Thermal correlation of the spin-½ XXZ model on the honeycomb lattice at T = 16

The infinite honeycomb lattice has sites A and B in each cell (x,y). The bonds are A–B, A–B(−1,0), A–B(0,−1) and their translates, where a bare letter means cell 0. Each site has Pauli matrices X, Y, Z, and H is the sum of −XᵢXⱼ − YᵢYⱼ + 2 ZᵢZⱼ over bonds. Bound ⟨Z₁Z₂⟩, where spin 1 is on A and spin 2 is on B, in any equilibrium state at temperature T = 16 that has all of H's symmetries.

Bounds are rounded outwards (lower ones down, upper ones up), unless marked "about". Gaps come from the printed numbers.

In equilibrium no local operator a can lower the free energy, which gives the energy–entropy balance ⟨a†[H,a]⟩/T ≥ ⟨a†a⟩ ln(⟨a†a⟩/⟨aa†⟩). The right side is convex, and so at least its tangent (1 + t)⟨a†a⟩ − c⟨aa†⟩ whenever c ≥ eᵗ.

Number the nearby sites 3 = B(−1,0), 4 = B(0,−1), 5 = A(1,0), 6 = A(0,1). Then [H, X₁] = 2iZ₁Y₂ + 4iY₁Z₂ + 2iZ₁Y₃ + 4iY₁Z₃ + 2iZ₁Y₄ + 4iY₁Z₄ and [H, Z₁] = 2iY₁X₂ − 2iX₁Y₂ + 2iY₁X₃ − 2iX₁Y₃ + 2iY₁X₄ − 2iX₁Y₄, and so on. Symmetry, with complex conjugation, reduces the averages needed below to m₁ = ⟨Z₁Z₂⟩, m₂ = ⟨X₁X₂⟩, m₃ = ⟨Z₂Z₃⟩ and m₄ = ⟨X₂X₃⟩. Each inequality is scaled to whole numbers.

For a lower bound:
a = X₁X₂ − Y₁Y₂ has ⟨a†a⟩ = 2 + 2m₁, ⟨aa†⟩ = 2 + 2m₁ and ⟨a†[H,a]⟩ = −32m₁ + 16m₂ − 32m₃, and with t = 0, c = 1 gives −2m₁ + m₂ − 2m₃ ≥ 0.
a = X₂ − X₁ − iY₁Z₂ + iZ₁Y₂ has ⟨a†a⟩ = 4 − 4m₁ − 8m₂, ⟨aa†⟩ = 4 + 4m₁ and ⟨a†[H,a]⟩ = 8 − 40m₁ + 16m₂ + 32m₃ − 32m₄, and with t = 1/4, c = 9/7 gives 9 + 107m₁ + 154m₂ + 28m₃ − 28m₄ ≥ 0.
a = X₂ + X₁ + iY₁Z₂ + iZ₁Y₂ has ⟨a†a⟩ = 4 − 4m₁ + 8m₂, ⟨aa†⟩ = 4 + 4m₁ and ⟨a†[H,a]⟩ = 24 − 56m₁ + 80m₂ + 32m₃ + 32m₄, and with t = 1, c = 11/4 gives 9 + 31m₁ − 22m₂ + 4m₃ + 4m₄ ≥ 0.
Added with weights 61, 2, 17, these make 171 + 619m₁ − 5m₂ + 2m₃ + 12m₄ ≥ 0. As no m exceeds 1 in size, m₁ ≥ −190/619, about −0.307.

For an upper bound:
a = X₁X₂ + Y₁Y₂ has ⟨a†a⟩ = 2 − 2m₁, ⟨aa†⟩ = 2 − 2m₁ and ⟨a†[H,a]⟩ = −32m₁ + 16m₂ + 32m₃, and with t = 0, c = 1 gives −2m₁ + m₂ + 2m₃ ≥ 0.
a = X₂ − X₁ + iY₁Z₂ − iZ₁Y₂ has ⟨a†a⟩ = 4 + 4m₁, ⟨aa†⟩ = 4 − 4m₁ − 8m₂ and ⟨a†[H,a]⟩ = −8 − 40m₁ + 32m₂ − 32m₃, and with t = 0, c = 1 gives −1 − 21m₁ − 12m₂ − 4m₃ ≥ 0.
a = X₂ + X₁ − iY₁Z₂ − iZ₁Y₂ has ⟨a†a⟩ = 4 + 4m₁, ⟨aa†⟩ = 4 − 4m₁ + 8m₂ and ⟨a†[H,a]⟩ = −24 − 56m₁ + 32m₂ − 32m₃, and with t = −1/4, c = 11/14 gives −19 − 135m₁ + 116m₂ − 28m₃ ≥ 0.
Added with weights 39, 13, 1, these make −32 − 486m₁ − m₂ − 2m₃ ≥ 0. As no m exceeds 1 in size, m₁ ≤ −29/486, about −0.060.

Imposing this for every a on k connected sites, at 12 equally spaced t up to ±0.55, with stationarity and positive density matrices on k + 1 sites, is a semidefinite program. Gaps are relative to the size of a 14-site cluster's uncertified −0.13.
k | shapes of k sites | unknown averages | m₁ ≥ | m₁ ≤ | gap | time
1 | 1 | 2 | −1.000 | 0.202 | 925% | 0.1 s
2 | 1 | 4 | −0.266 | −0.066 | 154% | 0.1 s
3 | 1 | 31 | −0.190 | −0.087 | 79% | 0.6 s

At k = 3, the range is [−1.000, 1.000] without the balance inequalities, [−0.472, −0.087] with only the negative t, [−0.191, −0.079] with only the positive t, and [−0.197, −0.087] with four t up to ±0.45. Leaving out stationarity gives [−0.191, −0.087]. At other temperatures, with the t spaced to suit, it is [−0.035, −0.028] at T = 64, [−0.077, −0.053] at T = 32, [−0.532, −0.114] at T = 8 and [−0.949, −0.114] at T = 4.